A spin-4 Bose gas with collision energies 3, 8, 0, 0, 8: bounds for all particle numbers

N bosons of spin f = 4 share one spatial mode, so each has 9 states. With n_F the number of pairs of total spin F = 0, 2, 4, 6, 8,
H = 3 n₀ + 8 n₂ + 8 n₈.
Bound the ground-state energy E_N for every N, and the energy per pair e = lim 2E_N/N².

Bounds are rounded outwards (lower ones down, upper ones up).

The energy per pair is linear in the fractions x_F of pairs with each F, and any condensate bounds it from above. In one Zeeman state the x_F are squared Clebsch–Gordan coefficients, and the energies are about 8 for |4⟩, 4.267 for |3⟩, 3.446 for |2⟩, 4.864 for |1⟩ and 4.534 for |0⟩. The lowest has x = (0, 0, 45/143, 14/55, 28/65). Among all superpositions of two Zeeman states, the following have the two lowest interior minima. The state √p |3⟩ + √(1 − p) |−3⟩ has (64/15) p² + (64/15) (1 − p)² + (1204/585) p(1 − p), which is 1549/585 ≤ 2.648 at p = 1/2. The state √p |2⟩ + √(1 − p) |−2⟩ has at most (224/65) p² + (224/65) (1 − p)² + 4.0215 p(1 − p), which is at most 2.729 at p = 1/2. Varying all 9 amplitudes gives e ≤ 2.385, with x ≈ (0.11111, 0, 0.22844, 0.40404, 0.25641).

For k = 1, …, 8, the rank-k multipole's square, N + 2 Σ R_k(F) n_F with the 6j symbol R_k(F) = 9{4 4 F; 4 4 k}, isn't negative. So G_k = Σ R_k(F) x_F ≥ −1/(N − 1), which tends to 0. Minimizing over the x_F under such conditions bounds e from below. Start from e ≥ 0 at x₄ = 1, and each time impose the violated one that gains most.
1. G₂ = (1540 x₀ + 883 x₂ − 230 x₄ − 791 x₆ + 784 x₈)/1540 is −0.149 there. Imposing G₂ ≥ 0 gives e ≥ 0.389, at x₀ = 23/177 and x₄ = 154/177. In its place, G₁ (which was −0.50) would give no gain, G₄ (which was −0.23) would give no gain and G₅ (which was −0.29) would give no gain.
2. G₁ = (−20 x₀ − 17 x₂ − 10 x₄ + x₆ + 16 x₈)/20 is −0.565 there. Imposing G₁ ≥ 0 gives e ≥ 2.271, at x₀ = 16/81, x₆ = 16/27 and x₈ = 17/81. In its place, G₅ (which was −0.38) would give 1.363 and G₄ (which was −0.073) would give 0.460.
3. G₃ = (−770 x₀ − 167 x₂ + 365 x₄ − 119 x₆ + 196 x₈)/770 is −0.236 there. Imposing G₃ ≥ 0 gives e ≥ 2.384, at x₀ = 1/9, x₄ = 98/429, x₆ = 40/99 and x₈ = 10/39. In its place, G₇ (which was −0.17) would give 2.384.
All 8 now hold. As Σ x_F = 1,
3 x₀ + 8 x₂ + 8 x₈ = 31/13 + (253/52) G₂ + (2941/780) G₁ + (187/390) G₃ + (319/52) x₂,
so for every N, (31/13) N(N − 1) − (237/26) N ≤ 2E_N ≤ 2.385 N(N − 1).

Before rounding, the two sides agree within 10⁻⁵, so no condensate beats the best one found by more than that, while the mean over all pair states is 179/45. Unrounded, the best condensate has G₁ ≈ 0, G₂ ≈ 0, G₃ ≈ 0, G₄ ≈ 0.23, G₅ ≈ 0, G₆ ≈ 0.28, G₇ ≈ 0, G₈ ≈ 0.14.

At finite N, the bounds on E_N are:
N | ≥ (same certificate) | ≥ (linear program at this N) | ≤ (diagonalization) | ≤ (condensate)
6 | 8.4 | 8.4 | 21.9 | 35.8
8 | 30.3 | 30.3 | 46.8 | 66.8
9 | 44.8 | 44.8 | 64.8 | 85.9
12 | 102.6 | 102.6 | 128.7 | 157.5
16 | 213.2 | 213.2 | 247.8 | 286.2